Lehmann's bounds on two ¹Σ⁺ levels of BeLiH⁶⁺ (line with spacings R and 3R/2, R = 1 bohr)

Two electrons move in the continuum around fixed nuclei: Be, H and Li lie on a line in that order, with spacings R and 3R/2, where R = 1. In atomic units Ĥ = h₁ + h₂ + 1/r₁₂, with h = −∇²/2 − 4/r_Be − 1/r_H − 3/r_Li. Energies omit the nuclear repulsion, 4/1 + 3/1.5 + 12/2.5 = 10.8. The point group is C∞v, of whose rotations about the z axis only multiples of 45° are used to sort the states. In the sector ¹Σ⁺ (totally symmetric), the levels are E₀ ≤ E₁ ≤ …, with each multiplet counted once. Enclose the lowest few together.

Energy bounds are rounded outwards (lower ones and ρ down, upper ones up), and certified gaps are rounded up. The height above E₀ and its percentage come from the printed bounds.

The states of h below −2.09 are counted by the eigenvalues above 1 of its Birman–Schwinger kernel. Expanding that in 1518 Sturmians, with a bound on the rest, shows that eigenvalue number 18 is at most 0.964, so there are only 17: 7×σ + 4×π + δ. Gaussian orbitals |i⟩ approximate those, and 6×σ + 3×π + δ more allow for correlation. Bounds on their residuals prove h ≥ Σ eᵢ|i⟩⟨i| − 2.09(1 − P), where P projects on all 31. These are the main ones used below, with their radius about the centre of charge, their mean inverse distance from each kind of centre (which shows where they sit) and their e:

orbital | √⟨r²⟩ | ⟨1/r_Be⟩ | ⟨1/r_H⟩ | ⟨1/r_Li⟩ | e
1σ | 1.12 | 3.98 | 1.03 | 0.41 | −10.223
2σ | 1.48 | 0.42 | 0.72 | 2.91 | −6.820
3σ | 0.959 | 1.09 | 1.73 | 0.79 | −5.109
4σ | 2.0 | 1.06 | 0.64 | 0.35 | −3.536
5σ | 1.6 | 0.81 | 0.86 | 0.89 | −2.937
6σ | 2.3 | 0.45 | 0.57 | 0.73 | −2.813

Without repulsion a configuration has its bare energy, the sum of its e. A state with an electron outside P is only known to lie above −10.223 − 2.09 = −12.313, a ceiling on every bound from these orbitals. Bazley's projection restores part of the repulsion: by Cauchy–Schwarz, 1/r₁₂ is at least the operator that is (Q r₁₂ Q)⁻¹ on a set Q of configurations and 0 elsewhere, so that replacement lowers every level.

Alone in Q, a configuration is lifted by 1/⟨r₁₂⟩, which is less than its true ⟨1/r₁₂⟩, while the others stay at their bare energies. The lowest few are:

sector | configuration | bare | ⟨r₁₂⟩ | bare + 1/⟨r₁₂⟩ | ⟨1/r₁₂⟩
¹Σ⁺ | (1σ)² | −10.223 − 10.223 = −20.446 | 0.5507 | −18.63 | 2.49
¹Σ⁺ | 1σ 2σ | −10.223 − 6.820 = −17.043 | 2.453 | −16.64 | 0.428
¹Σ⁺ | 1σ 3σ | −10.223 − 5.109 = −15.332 | 1.264 | −14.54 | 1.10
¹Σ⁺ | 1σ 4σ | −10.223 − 3.536 = −13.759 | 1.362 | −13.02 | 1.03
¹Σ⁺ | (2σ)² | −6.820 − 6.820 = −13.640 | 0.7689 | −12.34 | 1.81
¹Σ⁺ | 1σ 5σ | −10.223 − 2.937 = −13.160 | 1.881 | −12.63 | 0.802
¹Σ⁺ | 1σ 6σ | −10.223 − 2.813 = −13.036 | 2.764 | −12.67 | 0.445

That projection supplies a ρ ≤ Eₙ. Take the lowest n Ritz functions ψ of K correlated Gaussians, with upper bounds λ and residuals r = (Ĥ − λ)ψ. If their matrix of (Ĥ − x)(Ĥ − ρ) has k negative eigenvalues, then at least k levels lie between x and ρ, so Eₙ₋ₖ > x. That is Lehmann's bound. Even with half its kinetic energy, h is certified to stay above −22. So with T the electrons' kinetic energy and any s > 0, Ĥ + c ≥ (T + s)/2 for c = 44 + s/2. Dividing the product by Ĥ + c gives a weighted bound, in which (ρ + c)μ takes the place of ‖r‖² when x is near λ, for a certified μ ≥ 2⟨r|(T + s)⁻¹|r⟩. For comparison, "one by one" estimates the gap from applying that to single functions from the top down, each taking as its ρ the better of the result for the level above and Bazley's bound on it.

¹Σ⁺ has 13·14/2 (σ⊗σ) + 7·8/2 (π⊗π) + 2·3/2 (δ⊗δ) = 122 configurations. With Q made from the lowest orbitals:

orbitals | size of Q | E₀ ≥ | E₁ ≥ | E₂ ≥
1 | 1 | −18.631 | −17.043 | −15.332
2 | 3 | −18.630 | −16.635 | −15.332
3 | 6 | −18.599 | −16.627 | −14.492
5 | 7 | −18.595 | −16.627 | −14.490
8 | 13 | −18.563 | −16.626 | −14.485
12 | 25 | −18.544 | −16.624 | −14.438
17 | 39 | −18.539 | −16.624 | −14.431
24 | 73 | −18.449 | −16.622 | −14.400
31 | 122 | −18.327 | −16.620 | −14.354

Take n = 2, ρ = −14.354, s = 10 and c = 49. In brackets is each Ritz value's gap to its weighted lower bound, with both rounded outwards:

K | λ₀ | λ₁ | seconds
8 | −17.968 (2.632) | −16.455 (3.994) | 0.3
16 | −18.086 (0.689) | −16.578 (1.046) | 0.7
32 | −18.113 (0.096) | −16.608 (0.155) | 1.7
64 | −18.1176 (0.0097) | −16.6127 (0.0189) | 4.6
128 | −18.11807 (0.00063) | −16.6132 (0.0015) | 13
256 | −18.118101 (0.000053) | −16.61324 (0.00015) | 46

At K = 256, the certified gaps compare with the estimates from the matrix's diagonal alone:

level | ‖r‖²/(ρ − λ) | unweighted gap | μ(ρ + c)/(ρ − λ) | weighted gap | one by one
E₀ | 1.43/3.764101 ≈ 0.38 | 0.39 | 5.67×10⁻⁶·34.646/3.764101 ≈ 5.2×10⁻⁵ | 0.000053 | 0.00012
E₁ | 1.33/2.25924 ≈ 0.59 | 0.60 | 8.81×10⁻⁶·34.646/2.25924 ≈ 0.00014 | 0.00015 | 0.00014

level | leading configurations (uncertified) | best enclosure | height above E₀
E₀ | (1σ)² 98% | [−18.118154, −18.118101] | —
E₁ | 1σ 2σ over 99% | [−16.61339, −16.61324] | [1.504711, 1.504914] (±0.0067%)